Sharing the kinetic energy among the terms of the potential −0.5/r + r³

In the continuum in three dimensions, H = −∇² + V(r) (ħ = 1, mass ½), with V(r) = −0.5/r + r³. Bound the lowest level E for ℓ = 1, ℓ = 3 and ℓ = 5 by splitting H into two one-term problems. Errors, in brackets, are relative to the kinetic energy.

Bounds are rounded outwards (lower ones down, upper ones up), and the scaled levels ε are rounded down. Errors come from the printed numbers.

Give each term a share x of T = −∇². The lowest level of a sum is at least the sum of the lowest levels, which by scaling are 0.25ε/x for −0.5/r and x^(3/5) ε for r³. Each ε is the level for coefficients of unit size. It depends on λ, where the centrifugal term is (λ² − ¼)/r². For −1/r, ε = −1/(1 + 2λ)². Validated node counts bound ε from below in the other cases. The best shares make ⟨T⟩ equal in the pieces' own ground states. Next, λ²/r² can have its own shares y, so that a piece's kinetic part is proportional to x(−d²/dr² − 1/(4r²)) + yλ²/r², and its own λ is λ√(y/x). The best y make the pieces agree on ⟨1/r²⟩ too. Moments are uncertified, as is a piece's slack, which is its energy in the true state minus its lowest level. Errors are measured from the middle of the true level's interval.

For ℓ = 1, λ = 1.5, and the true level has 5.73598 < E < 5.73599, ⟨T⟩ ≈ 3.81 and ⟨1/r²⟩ ≈ 0.992. With ε = −0.0625 and 6.19185, equal shares give −0.031 + 4.085, or E ≥ 4.05 (44%), and ⟨T⟩ ≈ 0.0625 and 4.90. Shares 0.064 and 0.936 give −0.2441 + 5.9509, or E ≥ 5.706 (0.79%), with ⟨T⟩ ≈ 3.81 and 3.81, and ⟨1/r²⟩ ≈ 1.27 and 0.979. With both kinds of share:
term | x | y | own λ | ε | level | ⟨1/r²⟩ | share of slack
−0.5/r | 0.02 | 0.0895 | 3.1731 | −0.0185297 | −0.231621 | 0.994 | 97%
r³ | 0.98 | 0.9105 | 1.4458 | 6.03726 | 5.964520 | 0.993 | 3%
This sums to E ≥ 5.7328 (0.084%), so y removes 89% of the error. The radial function r exp(−½(r/b)²) has ⟨H⟩ ≈ 2.5/b² − 0.376126/b + 4.513517b³. At b = 0.809 that is 3.81982 − 0.46493 + 2.38979, so E ≤ 5.7447 (0.23%). The radial function r exp(−½(r/b)^2.2) has ⟨H⟩ ≈ 3.02301/b² − 0.407809/b + 3.37503b³. At b = 0.891 that is 3.80789 − 0.45770 + 2.38732, so E ≤ 5.7376 (0.042%).

For ℓ = 3, λ = 3.5, and the true level has 11.945580 < E < 11.945581, ⟨T⟩ ≈ 7.43 and ⟨1/r²⟩ ≈ 0.462. With ε = −0.015625 and 12.2734, equal shares give −0.008 + 8.097, or E ≥ 8.08 (52%), and ⟨T⟩ ≈ 0.0156 and 9.72. Shares 0.0229 and 0.9771 give −0.1706 + 12.1040, or E ≥ 11.933 (0.17%), with ⟨T⟩ ≈ 7.45 and 7.43, and ⟨1/r²⟩ ≈ 0.532 and 0.461. With both kinds of share:
term | x | y | own λ | ε | level | ⟨1/r²⟩
−0.5/r | 0.0057 | 0.0273 | 7.6597 | −0.00375484 | −0.164686 | 0.462
r³ | 0.9943 | 0.9727 | 3.4618 | 12.1513 | 12.109695 | 0.462
This sums to E ≥ 11.94500 (0.0078%), so y removes 95% of the error. The radial function r³ exp(−½(r/b)^2.2) has ⟨H⟩ ≈ 5.6917011/b² − 0.287702/b + 7.225917b³. At b = 0.875 that is 7.434059 − 0.328802 + 4.840800, so E ≤ 11.94606 (0.0065%).

For ℓ = 5, λ = 5.5, and the true level has 18.642170 < E < 18.642171, ⟨T⟩ ≈ 11.4 and ⟨1/r²⟩ ≈ 0.314. With ε = −1/144 and 18.9161, equal shares give −0.003 + 12.48, or E ≥ 12.4 (55%), and ⟨T⟩ ≈ 0.00694 and 15.0. Shares 0.0123 and 0.9877 give −0.14115 + 18.77615, or E ≥ 18.6350 (0.063%), with ⟨T⟩ ≈ 11.5 and 11.4, and ⟨1/r²⟩ ≈ 0.348 and 0.314. With both kinds of share:
term | x | y | own λ | ε | level | ⟨1/r²⟩
−0.5/r | 0.0028 | 0.0139 | 12.254 | −0.00153682 | −0.137216 | 0.314
r³ | 0.9972 | 0.9861 | 5.4693 | 18.8108 | 18.779180 | 0.314
This sums to E ≥ 18.64196 (0.0018%), so y removes 97% of the error. The radial function r⁵ exp(−½(r/b)^2.2) has ⟨H⟩ ≈ 8.47167314/b² − 0.2365722/b + 11.734104b³. At b = 0.862 that is 11.401308 − 0.274446 + 7.515740, so E ≤ 18.64261 (0.0039%).